Matching powers in a factorization for a particle on the 3-sphere

(a) A particle on the unit 3-sphere has H = −∇² + V with V = −(21/4) cos θ − (43/4) cos²θ − 3 cos³θ − (1/4) cos⁴θ (ħ²/2m = 1), where θ is the angle from a pole. E₀ is its lowest energy. Choose the factorization so as to cancel as much of V as possible. Does it give E₀ exactly?
(b) As in (a), with V = (15/4) cos θ − 13 cos²θ − 12 cos³θ − 4 cos⁴θ.
(c) As in (a), with V = (39/4) cos θ − 12 cos²θ − 18 cos³θ − 9 cos⁴θ.

Bounds are rounded outwards (lower ones down, upper ones up). Gaps and percentages come from the rounded numbers as printed.

(a) The ground state has no node, so work among functions of θ alone. Here ∇²ψ = ψ″ + 2ψ′ cot θ, with weight sin²θ. With c = cos θ ∈ [−1, 1], V = −c⁴/4 − 3c³ − 43c²/4 − 21c/4.

For real W(θ), integrating ‖ψ′ + Wψ‖² by parts gives H = A†A + U, with A = d/dθ + W and U = V + div W − W², where div W = W′ + 2W cot θ. As A†A ≥ 0, E₀ ≥ inf U, and a number lies under U if the difference can be written with no negative term. Take W = (ac + b) sin θ, and cancel the coefficients in U of
  c⁴: a² − 1/4 = 0, take a = 1/2
  c³: 2ab − 3 = b − 3 = 0, so b = 3

With W = (c/2 + 3) sin θ,
  div W = 2c² + 9c − 1/2 and W² = −c⁴/4 − 3c³ − 35c²/4 + 3c + 9
  U = 3c/4 − 19/2
  U + 41/4 = 3c/4 + 3/4 = (3/4)(c + 1) ≥ 0
so E₀ ≥ −41/4 = −10.25, though not with equality, as U isn't constant.

It pays to cancel less. For W = (7c/10 + 11/4) sin θ,
  div W = 14c²/5 + 33c/4 − 7/10 and W² = −49c⁴/100 − 77c³/20 − 2829c²/400 + 77c/20 + 121/16
  U = 6c⁴/25 + 17c³/20 − 351c²/400 − 17c/20 − 661/80
  U + 359/40 = (c − 5/6)²[(c + 1)(6c/25 + 101/100) + 47/5040] + (5/252)(c − 29/60)² ≥ 0
so E₀ ≥ −359/40 > −8.98.

Upper bound. The mean energy of any trial state is at least E₀. Take ψ = 1 + 2c, so that ψ′ = −2 sin θ. Averaging over the normalized measure, ⟨cⁿ⁺²⟩/⟨cⁿ⟩ = (n + 1)/(n + 4) and odd moments vanish, so ⟨c²⟩ = 1/4, ⟨c⁴⟩ = 1/8 and ⟨c⁶⟩ = 5/64. Then
  norm = ⟨4c² + 4c + 1⟩ = 1 + 1 = 2
  kinetic = ⟨−4c² + 4⟩ = −1 + 4 = 3
  potential = ⟨−c⁶ − 13c⁵ − 221c⁴/4 − 67c³ − 127c²/4 − 21c/4⟩ = −5/64 − 221/32 − 127/16 = −955/64
and E₀ ≤ (3 − 955/64)/2 = −763/128 < −5.96.

A more flexible state does better. Take ψ = 1 + 6c + 8c², so that ψ′ = (−16c − 6) sin θ. With ⟨c⁸⟩ = 7/128 as well,
  norm = ⟨64c⁴ + 96c³ + 52c² + 12c + 1⟩ = 8 + 13 + 1 = 22
  kinetic = ⟨−256c⁴ − 192c³ + 220c² + 192c + 36⟩ = −32 + 55 + 36 = 59
  potential = ⟨−16c⁸ − 216c⁷ − 989c⁶ − 1527c⁵ − 4397c⁴/4 − 405c³ − 295c²/4 − 21c/4⟩ = −7/8 − 4945/64 − 4397/32 − 295/16 = −14975/64
and E₀ ≤ (59 − 14975/64)/22 = −11199/1408 < −7.95.

So −8.98 ≤ E₀ ≤ −7.95, a gap of 10% of the zero-point energy (10.3). Numerically (uncertified) E₀ ≈ −8.914. On the same scale the lower bounds −10.25 and −8.98 miss it by 13% and 0.64%, and the upper bounds −5.96 and −7.95 by 29% and 9.4%.

(b) With c = cos θ ∈ [−1, 1], V = −4c⁴ − 12c³ − 13c² + 15c/4.

Take W = (ac + b) sin θ, and cancel the coefficients in U of
  c⁴: a² − 4 = 0, take a = 2
  c³: 2ab − 12 = 4b − 12 = 0, so b = 3

With W = (2c + 3) sin θ,
  div W = 8c² + 9c − 2 and W² = −4c⁴ − 12c³ − 5c² + 12c + 9
  U = 3c/4 − 11
  U + 47/4 = 3c/4 + 3/4 = (3/4)(c + 1) ≥ 0
so E₀ ≥ −47/4 = −11.75, though not with equality, as U isn't constant.

It pays to cancel less. For W = (11c/5 + 11/4) sin θ,
  div W = 44c²/5 + 33c/4 − 11/5 and W² = −121c⁴/25 − 121c³/10 − 1089c²/400 + 121c/10 + 121/16
  U = 21c⁴/25 + c³/10 − 591c²/400 − c/10 − 781/80
  U + 313/30 = (21/25)(c² + 5c/84 − 7/8)² + (1 − c)(11c/1050 + 193/8400) + 53/11200 ≥ 0
so E₀ ≥ −313/30 > −10.434.

Upper bound. Take ψ = 1 + 3c, so that ψ′ = −3 sin θ. Averaging over the normalized measure, ⟨cⁿ⁺²⟩/⟨cⁿ⟩ = (n + 1)/(n + 4) and odd moments vanish, so ⟨c²⟩ = 1/4, ⟨c⁴⟩ = 1/8 and ⟨c⁶⟩ = 5/64. Then
  norm = ⟨9c² + 6c + 1⟩ = 9/4 + 1 = 13/4
  kinetic = ⟨−9c² + 9⟩ = −9/4 + 9 = 27/4
  potential = ⟨−36c⁶ − 132c⁵ − 193c⁴ − 225c³/4 + 19c²/2 + 15c/4⟩ = −45/16 − 193/8 + 19/8 = −393/16
and E₀ ≤ (27/4 − 393/16)/(13/4) = −285/52 < −5.480.

A more flexible state does better. Take ψ = 1 + 10c + 16c², so that ψ′ = (−32c − 10) sin θ. With ⟨c⁸⟩ = 7/128 as well,
  norm = ⟨256c⁴ + 320c³ + 132c² + 20c + 1⟩ = 32 + 33 + 1 = 66
  kinetic = ⟨−1024c⁴ − 640c³ + 924c² + 640c + 100⟩ = −128 + 231 + 100 = 203
  potential = ⟨−1024c⁸ − 4352c⁷ − 7696c⁶ − 4864c⁵ − 760c⁴ + 223c³ + 62c² + 15c/4⟩ = −56 − 2405/4 − 95 + 31/2 = −2947/4
and E₀ ≤ (203 − 2947/4)/66 = −2135/264 < −8.087.

So −10.434 ≤ E₀ ≤ −8.087, a gap of 16% of the zero-point energy (14.9). Numerically (uncertified) E₀ ≈ −10.3741. On the same scale the lower bounds −11.750 and −10.434 miss it by 9.2% and 0.40%, and the upper bounds −5.480 and −8.087 by 33% and 15%.

(c) With c = cos θ ∈ [−1, 1], V = −9c⁴ − 18c³ − 12c² + 39c/4.

Take W = (ac + b) sin θ, and cancel the coefficients in U of
  c⁴: a² − 9 = 0, take a = 3
  c³: 2ab − 18 = 6b − 18 = 0, so b = 3

With W = (3c + 3) sin θ,
  div W = 12c² + 9c − 3 and W² = −9c⁴ − 18c³ + 18c + 9
  U = 3c/4 − 12
  U + 51/4 = 3c/4 + 3/4 = (3/4)(c + 1) ≥ 0
so E₀ ≥ −51/4 = −12.75, though not with equality, as U isn't constant.

It pays to cancel less. For W = (33c/10 + 27/10) sin θ,
  div W = 66c²/5 + 81c/10 − 33/10 and W² = −1089c⁴/100 − 891c³/50 + 18c²/5 + 891c/50 + 729/100
  U = 189c⁴/100 − 9c³/50 − 12c²/5 + 3c/100 − 1059/100
  U + 183/16 = (c − 5/6)²[(189/100)(c + 11/14)² + 3/56] + (3/175)(c + 1/24)² ≥ 0
so E₀ ≥ −183/16 > −11.44.

Upper bound. Take ψ = 1 − 10c, so that ψ′ = 10 sin θ. Averaging over the normalized measure, ⟨cⁿ⁺²⟩/⟨cⁿ⟩ = (n + 1)/(n + 4) and odd moments vanish, so ⟨c²⟩ = 1/4, ⟨c⁴⟩ = 1/8 and ⟨c⁶⟩ = 5/64. Then
  norm = ⟨100c² − 20c + 1⟩ = 25 + 1 = 26
  kinetic = ⟨−100c² + 100⟩ = −25 + 100 = 75
  potential = ⟨−900c⁶ − 1620c⁵ − 849c⁴ + 1197c³ − 207c² + 39c/4⟩ = −1125/16 − 849/8 − 207/4 = −3651/16
and E₀ ≤ (75 − 3651/16)/26 = −2451/416 < −5.89.

So −11.44 ≤ E₀ ≤ −5.89, a gap of 31% of the zero-point energy (17.9). Numerically (uncertified) E₀ ≈ −11.355. On the same scale the lower bounds −12.75 and −11.44 miss it by 7.8% and 0.47%, and the upper by 31%.